An off-centre donor in a flat parabolic dot

The confinement has ω_x = 1 and ω_y = 1. In effective atomic units and without spin, H = ½p² + ½(x − 1)² + ½y² − 1/r. Enclose E, the lowest level with odd parity under y → −y, in the 2D continuum.

Bounds, including intermediate ones, are rounded outwards (lower ones down, upper ones up). Gaps and percentages come from the printed numbers.

Expanded, H = H₀ − 1/r with H₀ = ½p² + ½r² − x + 0.5. Its normal modes have Ω = 1 along x; Ω = 1 along y, with one quantum of 1 for the odd parity. So its spectrum in the sector starts at E₀ = 2.

Dropping the harmonic terms leaves the Coulomb level n = 3/2, so E ≥ −2/9. Giving 0.205p² to the attraction puts its level n = 3/2 at −(2/9)/0.41. Then H₀ − 0.205p² starts at 2·√0.59 ≥ 1.5362. Together, E ≥ 0.9941. From above, the trial function r e^(−λr) with n, abs(m) = 3/2, 1 has ⟨H⟩ = 0.5λ² − (2/3)λ + 0.5 + 2.5/λ², and λ = 1.7 gives E ≤ 1.6768.

To prove E ≥ ε, show that H − ε has no negative eigenvalue. For a share t of the kinetic energy, write H − ε = [t(p² + λ²)/2 − 1/r] + W. The bracket is diagonal in the Sturmians, which are Coulomb functions with the common exponent λ and ⟨1/r⟩ = 1. Its entries are tλn − 1, with n = radial nodes + |m| + ½, so only the first few are negative. If W ≥ 0, then W ≥ WP(PWP)⁻¹PW for any projector P (Aronszajn), and with P on a few Sturmians that leaves a finite matrix. For one function φ, with w = ⟨s, Wφ⟩ on each Sturmian s, the determinant changes sign, so that one negative eigenvalue is lifted, if ⟨φ, Wφ⟩ + Σw²/(tλn − 1) < 0. Sturmians left out of a table have w = 0.

Take t = 0.27, λ = 2 and ε = 1.166. Then H₀ − 0.135p² starts at 2·√0.73 ≥ 1.7088. That is at least ε + tλ²/2 = 1.706, so W ≥ 0. For the single Sturmian φ with n, abs(m) = 3/2, 1,
  Wφ = [2.19/r − 2.666 + ½r² − x]φ.
The table has each operator's element between s and φ at λ = 1. By scaling, w is their sum with the weights −2.666/2 = −1.333, 0.5/2³ = 0.0625 and −1/2² = −0.25, plus 2.19 for s = φ.
s (n, abs(m)) | overlap | r² | x | w | tλn − 1 | w²/(tλn − 1)
3/2, 1 | 3/2 | 15/2 | 0 | 0.65925 | −0.19 | −2.2874
5/2, 1 | −√3/2 | −15√3/2 | 0 | 0.34251 | 0.35 | 0.33518
5/2, 2 | 0 | 0 | 5√3/4 | −0.54127 | 0.35 | 0.83707
7/2, 1 | 0 | 15√6/4 | 0 | 0.57410 | 0.89 | 0.37033
7/2, 2 | 0 | 0 | −√15/4 | 0.24206 | 0.89 | 0.065835
9/2, 1 | 0 | −3√10/4 | 0 | −0.14823 | 1.43 | 0.015365
The last column and ⟨φ, Wφ⟩ = 0.65925 add up to −0.0044 < 0. That lifts the bracket's only negative entry, so E ≥ 1.166.

A mixture φ = Σ c·s does better, at t = 0.19, λ = 2.5 and ε = 1.194. Then H₀ − 0.095p² starts at 2·√0.81 ≥ 1.8000. That covers ε + tλ²/2 = 1.78775. With ⟨X⟩ for ⟨s, Xφ⟩ at λ = 2.5,
  w = ⟨s, Wφ⟩ = 2.025·n·c − 3.819⟨1⟩ + 0.5⟨r²⟩ − ⟨x⟩.
s (n, abs(m)) | c | ⟨1⟩ | ⟨r²⟩ | ⟨x⟩ | w | tλn − 1 | w²/(tλn − 1)
3/2, 1 | 20 | 14.425 | 15.420 | 1.5406 | 11.83 | −0.2875 | −486.8
5/2, 1 | −7 | −13.928 | −33.428 | −3.2050 | 4.245 | 0.1875 | 96.11
5/2, 2 | 4 | 4.447 | 8.974 | 11.13 | −3.376 | 0.1875 | 60.79
7/2, 1 | 0 | 3.960 | 33.14 | 3.025 | −1.578 | 0.6625 | 3.759
7/2, 2 | −1 | −3.1889 | −14.728 | −8.7333 | 6.460 | 0.6625 | 62.99
7/2, 3 | 0 | 0 | 0 | 4.096 | −4.096 | 0.6625 | 25.32
9/2, 1 | 0 | 0 | −15.92 | −1.369 | −6.591 | 1.1375 | 38.19
9/2, 2 | 0 | 0.69282 | 11.607 | 2.1689 | 0.9887 | 1.1375 | 0.86
9/2, 3 | 0 | 0 | 0 | −2.585 | 2.585 | 1.1375 | 5.874
11/2, 1 | 0 | 0 | 3.005 | 0.2400 | 1.263 | 1.6125 | 0.99
11/2, 2 | 0 | 0 | −4.565 | 0 | −2.283 | 1.6125 | 3.232
11/2, 3 | 0 | 0 | 0 | 0.5185 | −0.5185 | 1.6125 | 0.17
13/2, 2 | 0 | 0 | 0.7184 | 0 | 0.3592 | 2.0875 | 0.062
Here Σ cw = 186.9 and the last column sums to −188.5. Their total is negative, so E ≥ 1.194.

Now P takes all Sturmians with n ≤ N. The upper bound is Rayleigh–Ritz's in the same shells, with its own λ, and both are checked in interval arithmetic.
N | functions | λ | t | lower | upper | gap/binding | seconds, given λ
3/2 | 1 | 2 | 0.27 | 1.166 | 1.68 | 0.65 | 0.01
5/2 | 3 | 2.7 | 0.172 | 1.190 | 1.35 | 0.20 | 0.01
7/2 | 6 | 2.2 | 0.228 | 1.2046 | 1.252 | 0.060 | 0.01
11/2 | 15 | 3 | 0.1423 | 1.21176 | 1.2153 | 0.0045 | 0.02
15/2 | 28 | 3 | 0.1422 | 1.212303 | 1.21261 | 3.9e-4 | 0.03
21/2 | 55 | 4 | 0.08729 | 1.2123696 | 1.2123779 | 1.1e-5 | 0.05
29/2 | 105 | 4 | 0.08729 | 1.212374812 | 1.212374910 | 1.2e-7 | 0.09
The binding energy obeys 0.787625090 ≤ E₀ − E ≤ 0.787625188, and relative gaps use its lower end. The earlier lower bounds fall short of the best upper one by 182% (free atom), 28% (shared kinetic energy), 5.9% (one-function projection) and 2.3% (mixture).

Keeping only the lowest angular momenta, at N = 21/2 and the same λ, with t searched afresh:
max abs(m) | its weight in ψ at N = 29/2 (uncertified) | lower | upper
1 | 0.7612 | 1.07 | 1.54
2 | 0.2102 | 1.2047 | 1.268
3 | 0.0263 | 1.21206 | 1.2190
4 | 0.0021 | 1.212354 | 1.21292
5 | 1.3e-4 | 1.2123689 | 1.212411

The best Ritz function's moments (uncertified), with the first trial's in brackets, are ⟨1/r⟩ ≈ 0.880 (1.13), ⟨x²⟩ ≈ 0.948 (0.433), ⟨y²⟩ ≈ 1.25 (1.30) and ⟨x⟩ ≈ 0.697 (0).

Varying a factor on the confining frequencies:
factor | E₀ | binding at least | at most
0.3 | 0.6 | 0.54018 | 0.54020
0.7 | 1.4 | 0.71430 | 0.71431
1 | 2 | 0.78762 | 0.78763
1.4 | 2.8 | 0.84863 | 0.84864

The sector's lowest level of H + gx is concave in g, and its slope is the mean ⟨x⟩. So the chords between lower bounds at ±g and E ≤ 1.212374910 enclose that mean.
g | lower at g | lower at −g | mean ≥ | ≤
0.3 | 1.384564035 | 0.962201569 | 0.57 | 0.84
0.03 | 1.232892316 | 1.191079092 | 0.683 | 0.710
0.003 | 1.214461367 | 1.210280471 | 0.6954 | 0.6982